Weighted cluster bounds for the Hubbard model on a two-dimensional net with four-rings, 8-rings and four sites per cell at n = 7/8

Spin-½ electrons move on an infinite two-dimensional lattice with sites A, B, C and D in each cell. Each cell's bonds, with the far end's cell offset in brackets, are of four types:
  α: A–C, A–D
  β: B–C, B–D
  γ: C–D(0,1)
  δ: B–B(1,1)
Coordination numbers are 2 for A, 4 for B, and 3 for C and D.

  H = −Σ_bonds t T_ij + Σ_sites U d_i,

with T_ij = Σ_σ (c†_iσ c_jσ + h.c.), n_i = n_i↑ + n_i↓ and d_i = n_i↑ n_i↓. Here t = 1 and U = 8. There are n = 7/8 electrons per site, or 7/2 per cell, and e is the ground-state energy per site. How well do clusters of 2 to 8 sites, and stars, bound e from below?

Bounds are rounded outwards (lower ones down, upper ones up), and levels are rounded down unless marked “about”. Unless stated otherwise, gaps and percentages come from the printed numbers.

Single bonds. Sharing each site's terms equally among its bonds writes H as a sum of two-site operators h.
  α, 2 per cell (1 = A, 2 = C): h = −T_12 + 4 d_1 + (8/3) d_2. With N = 0 to 4 electrons the lowest levels are 0, −1, −0.9558, 10/3 − (1/3)√13 ≥ 2.1314 and 20/3.
  β, 2 per cell (1 = B, 2 = C): h = −T_12 + 2 d_1 + (8/3) d_2. The levels are 0, −1, −1.1567, 7/3 − (1/3)√10 ≥ 1.2792 and 14/3.
  γ, 1 per cell (1 = C, 2 = D): h = −T_12 + (8/3)(d_1 + d_2). The levels are 0, −1, 4/3 − (2/3)√13 ≥ −1.0704, 5/3 and 16/3.
  δ, 1 per cell (1 = B, 2 = B): h = −T_12 + 2(d_1 + d_2). The levels are 0, −1, 1 − √5 ≥ −1.2361, 1 and 4.
The minima add, so e ≥ [2 × (−1) + 2 × (−1.1567) − 1.0704 − 1.2361]/4 ≥ −1.6550.

Stars. Give each site its own terms, with μ = 2, and half of each of its bonds. Its neighbours then enter through a single orbital 2, with hopping ½√(Σt²).
  A: Σt² = 2 × 1², so h = −√0.5 T_12 + 8 d_1 − 2 n_1, with lowest levels 0, −1 − 0.5√6 ≥ −2.2248, −2.5457, 1 − 0.5√38 ≥ −2.0823 and 4 for N = 0 to 4.
  B: Σt² = 4 × 1², so h = −T_12 + 8 d_1 − 2 n_1, with lowest levels 0, −1 − √2 ≥ −2.4143, −2.9624, 1 − √10 ≥ −2.1623 and 4 for N = 0 to 4.
  C and D: Σt² = 3 × 1², so h = −√0.75 T_12 + 8 d_1 − 2 n_1, with lowest levels 0, −1 − 0.5√7 ≥ −2.3229, −2.7644, 1 − 0.5√39 ≥ −2.1225 and 4 for N = 0 to 4.
So e ≥ [−2.5457 − 2.9624 + 2 × (−2.7644) + 2 × 3.5]/4 ≥ −1.0093.

Upper bounds come from trial states. Uncorrelated sites, filled at random so as to minimize just the on-site terms, have energy 0. A Hartree–Fock state in a doubled cell (local spins up to 0.46, hardly any net spin) gives e ≤ −0.4922. Separate strips holding 11/12 of the bonds, in matrix-product states of bond dimension 120, give e ≤ −0.5964. A gap is the distance from a lower bound to −0.5964, relative to the energy 0.5964 gained over the uncorrelated sites.

Anderson's clusters. Averaging a ground state over the lattice's symmetries keeps its energy and gives equivalent terms equal means. The equivalent sites are C ~ D. So if a cluster operator h has the same total coefficient, for each type of term, as one cell of H − μ Σ n_i, then 4e − 3.5μ = ⟨h⟩, which is at least the lowest level λ of h over all sectors of particle number and Sᶻ. Each bound has its own best μ, and a cluster's means refer to a mixture of the lowest states of h with the right density. Several clusters (I, II, …) may share h, and then their λ add. In equal sharing, each of them counts once for every symmetric copy that it has per cell. The table gives the lower bound on e when each total is shared equally, and when the shares are optimized. Sites are named by position, so B10 is site B of cell (1,0).
row | sites | shape | bonds | largest sector | equal weights | optimized | gap | seconds
(a) | A00 B00 C00; A00 C00 D01; B00 C00 B11 | path; path; path | 1α 1β; 1α 1γ; 1β 1δ | 9 | −1.2355 | −1.1888 | 99% | 0.2
(b) | A00 C00 D01; B00 C00 B11 | path; path | 1α 1γ; 1β 1δ | 9 | −1.3165 | −1.2457 | 109% | <0.1
(c) | A00 B00 C00 D01; A00 B00 C00 B11 | star; path | 1α 1β 1γ; 1α 1β 1δ | 36 | −1.0933 | −1.0221 | 71% | 0.1
(d) | A00 B00 C00 D01; B00 C00 D00 B11 | star; star | 1α 1β 1γ; 2β 1δ | 36 | −1.1349 | −0.9967 | 67% | 0.2
(e) | A00 B00 C00 D01 B11 | tree | 1α 1β 1γ 1δ | 100 | −1.0852 | −0.9748 | 63% | 0.1
(f) | A00 B00 C00 D00 D01 B11 | 4-ring, two dangling sites | 2α 2β 1γ 1δ | 400 | −0.8761 | −0.8393 | 41% | 0.4
(g) | A00 B00 C00 D00 D01 B11 C11 | 4-ring, three dangling sites | 2α 3β 1γ 1δ | 1225 | −0.9329 | −0.8349 | 40% | 2
(h) | B00 C10 A11 B11 C11 D11 B22 | 4-ring, three dangling sites | 2α 2β 1γ 2δ | 1225 | −0.8591 | −0.7772 | 30% | 1
(i) | B00 C10 A11 B11 C11 D11 D12 B22 | 4-ring, four dangling sites | 2α 2β 2γ 2δ | 4900 | −0.8390 | −0.7494 | 26% | 4
With equal weights (g) loses to some smaller cluster. Optimized, (g) with 7 sites beats every equal-weight row.

Number the sites as listed, from 1. Row (a) has bonds α 13, β 23 in I, α 12, γ 23 in II and β 12, δ 13 in III. Its optimized weights, at μ = 1.61, round to
  h on I = −0.97 T_13 − 0.93 T_23 + 3.79 d_1 + 1.71 d_2 + 5.25 d_3 − 0.77 n_1 − 0.32 n_2 − 1.08 n_3.
  h on II = −1.03 T_12 − T_23 + 4.21 d_1 + 5.32 d_2 + 2.67 d_3 − 0.84 n_1 − 0.97 n_2 − 0.53 n_3.
  h on III = −1.07 T_12 − T_13 + 4.44 d_1 + 1.85 d_3 + 2.76 d_2 − 0.87 n_1 − 0.42 n_3 − 0.64 n_2.
With 0, 1, 2, … electrons the lowest levels are about 0.00, −2.20, −3.366, −3.369, −1.86, 1.50, 6.41 on I; 0.00, −2.28, −3.565, −3.568, −1.47, 2.28, 7.52 on II; 0.00, −2.18, −3.455, −3.455, −2.11, 0.78, 5.19 on III. The proved minima give e ≥ [−3.3689 − 3.5685 − 3.4551 + 1.61 × 3.5]/4 ≥ −1.1894. A separate certificate, not shown, has less rounded coefficients, and its own minima over all particle numbers give −1.1888.

Row (e) has bonds α 13, β 23, γ 34, δ 25. Its optimized weights, at μ = 1.59, round to
  h = −2 T_13 − 2 T_23 − T_34 − T_25 + 8 d_1 + 5.86 d_2 + 2.14 d_5 + 14.36 d_3 + 1.64 d_4 − 1.59 n_1 − 1.32 n_2 − 0.27 n_5 − 2.68 n_3 − 0.5 n_4.
The levels are about 0.00, −5.13, −8.02, −9.01, −9.462, −9.467, −8.22, −5.89, −1.15, 6.41, 19.28. The proved minimum gives e ≥ [−9.4675 + 1.59 × 3.5]/4 ≥ −0.9757. A separate certificate with less rounded coefficients gives −0.9748.

Row (f) has bonds α 13 14, β 23 24, γ 35, δ 26. Its optimized weights, at μ = 1.47, round to
  h = −1.21 T_13 − 0.79 T_14 − 1.28 T_23 − 0.72 T_24 − T_35 − T_26 + 8 d_1 + 5.77 d_2 + 2.23 d_6 + 9.55 d_3 + 3.03 d_4 + 3.42 d_5 − 1.47 n_1 − 1.3 n_2 − 0.17 n_6 − 1.8 n_3 − 0.65 n_4 − 0.49 n_5.
The levels are about 0.00, −3.76, −6.47, −7.54, −8.27, −8.502, −8.500, −6.28, −3.55, −0.45, 4.35, 11.28, 20.24. The proved minimum gives e ≥ [−8.5025 + 1.47 × 3.5]/4 ≥ −0.8394. A separate certificate with less rounded coefficients gives −0.8393.

Row (i) has bonds α 35 36, β 45 46, γ 26 57, δ 14 48. In its certificate, at μ = 1.6, h is the sum over rows of the coefficient times the average of the operators.
operators | equal share | mean at equal shares (uncertified) | optimized coefficient, rounded
d_i on B, total 8:
  d_1, d_8 | 2/3 | 0.02 | 1.92
  d_4 | 1/3 | 0.10 | 6.08
d_i on C and D, total 16:
  d_2, d_7 | 1/2 | 0.01 | 3.02
  d_5, d_6 | 1/2 | 0.05 | 12.98
n_i on B, total −1.6:
  n_1, n_8 | 2/3 | 0.91 | −0.4
  n_4 | 1/3 | 0.85 | −1.2
n_i on C and D, total −3.2:
  n_2, n_7 | 1/2 | 0.92 | −0.52
  n_5, n_6 | 1/2 | 0.80 | −2.68
The terms that leave no choice add −2(T_35 + T_36)/2 − 2(T_45 + T_46)/2 − (T_26 + T_57)/2 − (T_14 + T_48)/2 + 8 d_3 − 1.6 n_3.
The levels are about 0.00, −3.45, −6.19, −7.10, −7.95, −8.30, −8.598, −8.598, −8.584, −7.88, −6.78, −5.49, −4.13, 0.27, 4.94, 11.60, 19.20. The proved minimum gives e ≥ [−8.5979 + 1.6 × 3.5]/4 ≥ −0.7495. A separate certificate with less rounded coefficients gives −0.7494. Equal weights let ⟨n_2⟩ exceed ⟨n_5⟩ by 0.12, and the optimum brings both to about 0.88.

Reweighting (i) gains 0.0896, or 37% of its gap at equal weights. By the unrounded bounds of separate runs, reweighting only d_i gives 45% of that gain and only n_i gives 9%.

The gap 0.1530 of (i) splits among the terms of H by the difference of their uncertified means:
term | coefficient per site | mean in the bound | in the best trial state | part of the gap
T_ij on α bonds | −0.5 | 0.6619 | 0.5479 | 0.057
T_ij on β bonds | −0.5 | 0.6103 | 0.6260 | −0.008
T_ij on γ bonds | −0.25 | 0.8574 | 0.6508 | 0.052
T_ij on δ bonds | −0.25 | 0.8690 | 0.4009 | 0.117
d_i on A | 2 | 0.0267 | 0.0216 | −0.010
d_i on B | 2 | 0.0479 | 0.0300 | −0.036
d_i on C and D | 4 | 0.0423 | 0.0376 | −0.019

Result: −0.7494 ≤ e ≤ −0.5964, a gap of 26%. The lower bound comes from the separate certificate for row (i). The best mean-field energy found, −0.4922, is too high by 0.1042 to 0.2572.